One electron on the bare nuclei of carbon tetrafluoride

The 5 nuclei of CF₄ are fixed by this idealized Z-matrix, in bohr and degrees:
F1
C2 F1 2.55
F3 C2 2.55 F1 109.5
F4 C2 2.55 F1 109.5 F3 120
F5 C2 2.55 F1 109.5 F3 −120
One nonrelativistic electron in ℝ³ has H = −½Δ − Σ Zᵢ/rᵢ in atomic units. We enclose the deepest levels of this ion, CF₄⁴¹⁺.

Bounds are rounded outwards (lower ones down, upper ones up). Percentages come from the printed numbers.

Near a nucleus Z, the other 4 attract by Φ + U₁ + U₂ + …, where the multipole Uₗ has the angular mean square (Mₗrˡ)²/(2l+1), so M₁ is the field. Its 1s level should be near e = −Z²/2 − Φ. Distances are shown rounded, but all sums use them unrounded.
F1: Φ = 6/2.55 + 3×9/4.16 ≈ 8.836, so e ≈ −49.336. The fields, 0.92 from C2, 0.52 from F3, 0.52 from F4 and 0.52 from F5, combine to M₁ = 2.19; M₂ = 0.549 and M₃ = 0.155.
C2: Φ = 4×9/2.55 ≈ 14.118, so e ≈ −32.118. The fields, 1.4 from F1, 1.4 from F3, 1.4 from F4 and 1.4 from F5, combine to M₁ = 0.0020; M₂ = 0.00077 and M₃ = 0.635.
F3, F4 and F5: Φ = 3×9/4.16 + 6/2.55 ≈ 8.837, so e ≈ −49.337. The fields at F3, 0.92 from C2, 0.52 from F4, 0.52 from F5 and 0.52 from F1, combine to M₁ = 2.19; M₂ = 0.549 and M₃ = 0.155.

Cutting space into disjoint balls and their exterior, with Neumann conditions, lowers every level. For a nucleus alone in a ball of radius d, the slopes of hydrogen's regular s and p solutions at Zd give floors, in units of Z²: F (d = 1.1) has its first two levels above −0.501×81 and −0.142×81; C (d = 0.7) has its first two levels above −0.522×36 and −0.203×36. In C2's ball the others attract by at most Σ Z/(distance − 0.7) ≈ 4×9/1.85, which rounds up to 19.5. The exterior's potential is harmonic, so it is lowest on some ball's surface. For each ball, here are that attraction, the floors under its first two levels, and the floor under the potential on its surface.
ball | others | first | second | surface
F1, F3, F4, F5 | 13.0 | −53.6 | −24.6 | −21.2
C2 | 19.5 | −38.3 | −26.9 | −28.1
So at most 5 levels lie under ρ = −28.1, set by C2's surface, and the ground energy is at least −53.6, against −882 for the united atom.

With that count, Temple's lower bound lies about σ²/(−28.1 − e) under the energy of a trial function with variance σ². A plain 1s has σ² ≈ M₁²/Z² + 9M₂²/2Z⁴ + 45M₃²/Z⁶. The factor 1 + Σ Uₗ(1/(lZ²) + r/((l+1)Z)), over l ≤ L, cancels those multipoles and gains about 9M₁²/4Z⁴ + 15M₂²/2Z⁶ + 525M₃²/8Z⁸.
F1: σ² ≈ 2.19²/81 + 0.549²/1458 + 0.155²/11810 ≈ 0.059, and with every remainder bounded it is at most 0.060, costing 0.060/21.2 = 0.0028. Polarizing gains 0.0016 + 4.3×10⁻⁶ + 3.7×10⁻⁸, and leaves σ² ≤ 0.00032, 2.4×10⁻⁵, 2.1×10⁻⁵ for L = 1, 2, 3.
C2: σ² ≈ 0.0020²/36 + 0.00077²/288 + 0.635²/1037 ≈ 0.00039, and with every remainder bounded it is at most 0.00047, costing 0.00047/4.02 = 0.00012. Polarizing gains 6.9×10⁻⁹ + 9.5×10⁻¹¹ + 1.6×10⁻⁵, and leaves σ² ≤ 0.00047, 0.00047, 3.4×10⁻⁵ for L = 1, 2, 3.
F3, F4 and F5: σ² ≈ 2.19²/81 + 0.549²/1458 + 0.155²/11810 ≈ 0.059, and with every remainder bounded it is at most 0.060, costing 0.060/21.2 = 0.0028. Polarizing gains 0.0016 + 4.3×10⁻⁶ + 3.7×10⁻⁸, and leaves σ² ≤ 0.00032, 2.4×10⁻⁵, 2.1×10⁻⁵ for L = 1, 2, 3.

Lehmann's method treats the 5 functions together: if (H−λ)(H−ρ) is negative on the span of m of them, m levels lie between λ and ρ. Terms between sites are bounded by Cauchy–Schwarz. This and Ritz's upper bounds take 0.5 s of interval arithmetic. The table has each level's enclosure without polarization, its widths before rounding as L grows, and the best enclosure.
level | near | L=0 | widths at L=1, 2, 3 | best | width/Φ
1 | F3/F4/F5 | [−49.3401, −49.3372] | 1×10⁻⁵, 1×10⁻⁶, 8×10⁻⁷ | [−49.3389287, −49.3389277] | 1×10⁻⁵%
2 | F3/F4/F5 | [−49.3401, −49.3372] | 1×10⁻⁵, 1×10⁻⁶, 8×10⁻⁷ | [−49.3389287, −49.3389277] | 1×10⁻⁵%
3 | F3/F4/F5 | [−49.3401, −49.3372] | 1×10⁻⁵, 1×10⁻⁶, 8×10⁻⁷ | [−49.3389287, −49.3389277] | 1×10⁻⁵%
4 | F1 | [−49.3386, −49.3357] | 1×10⁻⁵, 1×10⁻⁶, 8×10⁻⁷ | [−49.3373925, −49.3373916] | 1×10⁻⁵%
5 | C2 | [−32.11777, −32.11764] | 0.0001, 0.0001, 9×10⁻⁶ | [−32.117672, −32.117662] | 7×10⁻⁵%

F4 and F5, 4.16 apart, have an element of H − e of at most 2×10⁻⁹ between their functions. Levels 2 and 3 aren't resolved, and differ by at most 1.0×10⁻⁶. Only the rounding of the Z-matrix makes Φ differ within {F1, F3, F4, F5}, which symmetry would make equivalent. To more digits F1's e is in [−49.3357336, −49.3357335], so level 4 lies between 0.00165 and 0.00166 below it. The balls' −53.6 was 8.6% too low.